The order of the low levels of CHeH⁷⁺ (line, R = 0.8 bohr)

Two electrons move in the continuum around fixed nuclei: C, H and He lie on a line in that order, with spacing R, where R = 0.8. In atomic units Ĥ = h₁ + h₂ + 1/r₁₂, with h = −∇²/2 − 6/r_C − 1/r_H − 2/r_He. Energies omit the nuclear repulsion, 2/0.8 + 6/0.8 + 12/1.6 = 17.5. The point group is C∞v, of whose rotations about the z axis only multiples of 45° are used to sort the states. Levels are numbered 1¹Σ⁺, 2¹Σ⁺, … in each sector. How much of their order can be proved?

Bounds are rounded outwards (lower ones down, upper ones up). Gaps come from the printed numbers.

The states of h below −1.99 are counted by the eigenvalues above 1 of its Birman–Schwinger kernel. Expanding that in 1950 Sturmians, with a bound on the rest, shows that eigenvalue number 30 is at most 0.984, so there are only 29: 9×σ + 6×π + 3×δ + φ. Gaussian orbitals |i⟩ approximate those, and 4×σ + 2×π more allow for correlation. Bounds on their residuals prove h ≥ Σ eᵢ|i⟩⟨i| − 1.99(1 − P), where P projects on all 37. These are the main ones used below, with their radius about the centre of charge, their mean inverse distance from each kind of centre (which shows where they sit) and their e:

orbital | √⟨r²⟩ | ⟨1/r_C⟩ | ⟨1/r_H⟩ | ⟨1/r_He⟩ | e
1σ | 0.523 | 6.00 | 1.26 | 0.63 | −20.518
2σ | 0.783 | 1.36 | 2.13 | 1.29 | −8.435
1π | 0.915 | 1.55 | 1.09 | 0.64 | −6.752
3σ | 1.21 | 1.53 | 0.83 | 0.59 | −6.228
4σ | 1.2 | 1.08 | 1.19 | 1.91 | −5.985
2π | 1.4 | 0.83 | 0.94 | 0.86 | −4.272
5σ | 1.6 | 0.77 | 0.99 | 0.67 | −3.971
1δ | 1.5 | 0.78 | 0.73 | 0.56 | −3.678
3π | 2.0 | 0.75 | 0.63 | 0.45 | −3.391

Without repulsion a configuration has its bare energy, the sum of its e. A state with an electron outside P is only known to lie above −20.518 − 1.99 = −22.508, a ceiling on every bound from these orbitals. Bazley's projection restores part of the repulsion: by Cauchy–Schwarz, 1/r₁₂ is at least the operator that is (Q r₁₂ Q)⁻¹ on a set Q of configurations and 0 elsewhere, so that replacement lowers every level. Here Q holds all 1369 products, and the true Ĥ in the same space gives upper bounds (27 s). Each gap is relative to the level's distance below the one-electron ion at −20.511.

level | leading configuration (uncertified) | its bare energy | lower | upper | gap
1¹Σ⁺ | (1σ)² 99% | −20.518 − 20.518 = −41.036 | −37.802 | −37.416 | 2.3%
1³Σ⁺ | 1σ 2σ 97% | −20.518 − 8.435 = −28.953 | −27.855 | −27.832 | 0.31%
2¹Σ⁺ | 1σ 2σ 95% | −20.518 − 8.435 = −28.953 | −27.759 | −27.705 | 0.75%
1³Π | 1σ 1π 98% | −20.518 − 6.752 = −27.270 | −25.969 | −25.927 | 0.78%
1¹Π | 1σ 1π 96% | −20.518 − 6.752 = −27.270 | −25.859 | −25.776 | 1.6%
2³Σ⁺ | 1σ 4σ 95% | −20.518 − 5.985 = −26.503 | −25.631 | −25.590 | 0.81%
3³Σ⁺ | 1σ 3σ 95% | −20.518 − 6.228 = −26.746 | −25.546 | −25.504 | 0.84%
3¹Σ⁺ | 1σ 4σ 79% | −20.518 − 5.985 = −26.503 | −25.535 | −25.450 | 1.7%
4¹Σ⁺ | 1σ 3σ 81% | −20.518 − 6.228 = −26.746 | −25.409 | −25.297 | 2.3%
2³Π | 1σ 2π 96% | −20.518 − 4.272 = −24.790 | −24.029 | −23.996 | 0.95%
2¹Π | 1σ 2π 95% | −20.518 − 4.272 = −24.790 | −24.005 | −23.960 | 1.3%
4³Σ⁺ | 1σ 5σ 96% | −20.518 − 3.971 = −24.489 | −23.801 | −23.776 | 0.77%
5¹Σ⁺ | 1σ 5σ 95% | −20.518 − 3.971 = −24.489 | −23.790 | −23.756 | 1.0%
1³Δ | 1σ 1δ 97% | −20.518 − 3.678 = −24.196 | −23.498 | −23.444 | 1.8%
1¹Δ | 1σ 1δ 97% | −20.518 − 3.678 = −24.196 | −23.498 | −23.441 | 1.9%
3³Π | 1σ 3π 95% | −20.518 − 3.391 = −23.909 | −23.240 | −23.213 | 1.0%
3¹Π | 1σ 3π 93% | −20.518 − 3.391 = −23.909 | −23.218 | −23.177 | 1.5%

The same calculation puts every other level at −23.045 or above, so exactly 5·1 + 4·2 + 4·3 + 4·6 = 49 states lie lower, counting each level's spin and spatial degeneracy. The proved order is 1¹Σ⁺ < 1³Σ⁺ < 2¹Σ⁺ < 1³Π < 1¹Π < 2³Σ⁺ < {3³Σ⁺, 3¹Σ⁺} < 4¹Σ⁺ < {2³Π, 2¹Π} < {4³Σ⁺, 5¹Σ⁺} < {1³Δ, 1¹Δ} < {3³Π, 3¹Π}, with overlapping enclosures in braces. Repulsion puts 3¹Σ⁺ below 4¹Σ⁺, although 1σ 4σ starts 0.243 above 1σ 3σ.

Separate Temple–Lehmann bounds with correlated Gaussians narrow 1¹Σ⁺ to [−37.4334803, −37.4334603], 1³Σ⁺ to [−27.835218, −27.834845] and 1³Π to [−25.933777, −25.932928].

Where one configuration makes up at least half of both a triplet and a singlet of the same symmetry, the best of these enclosures test Hund's rule. The means are those of the pure configuration in each spin:

configuration | levels | ⟨r₁₂⟩ | ⟨1/r₁₂⟩ | singlet − triplet | lower level
1σ 2σ | 1³Σ⁺, 2¹Σ⁺ | 1.02, 0.989 | 1.18, 1.36 | [0.075845, 0.130218] | triplet
1σ 1π | 1³Π, 1¹Π | 0.863, 0.815 | 1.40, 1.62 | [0.073928, 0.157777] | triplet
1σ 4σ | 2³Σ⁺, 3¹Σ⁺ | 1.42, 1.40 | 0.894, 1.04 | [0.055, 0.181] | triplet
1σ 3σ | 3³Σ⁺, 4¹Σ⁺ | 0.964, 0.933 | 1.27, 1.51 | [0.095, 0.249] | triplet
1σ 2π | 2³Π, 2¹Π | 1.50, 1.50 | 0.806, 0.844 | [−0.009, 0.069] | undecided
1σ 5σ | 4³Σ⁺, 5¹Σ⁺ | 1.63, 1.63 | 0.743, 0.764 | [−0.014, 0.045] | undecided
1σ 1δ | 1³Δ, 1¹Δ | 1.50, 1.50 | 0.777, 0.782 | [−0.054, 0.057] | undecided
1σ 3π | 3³Π, 3¹Π | 1.76, 1.75 | 0.719, 0.764 | [−0.005, 0.063] | undecided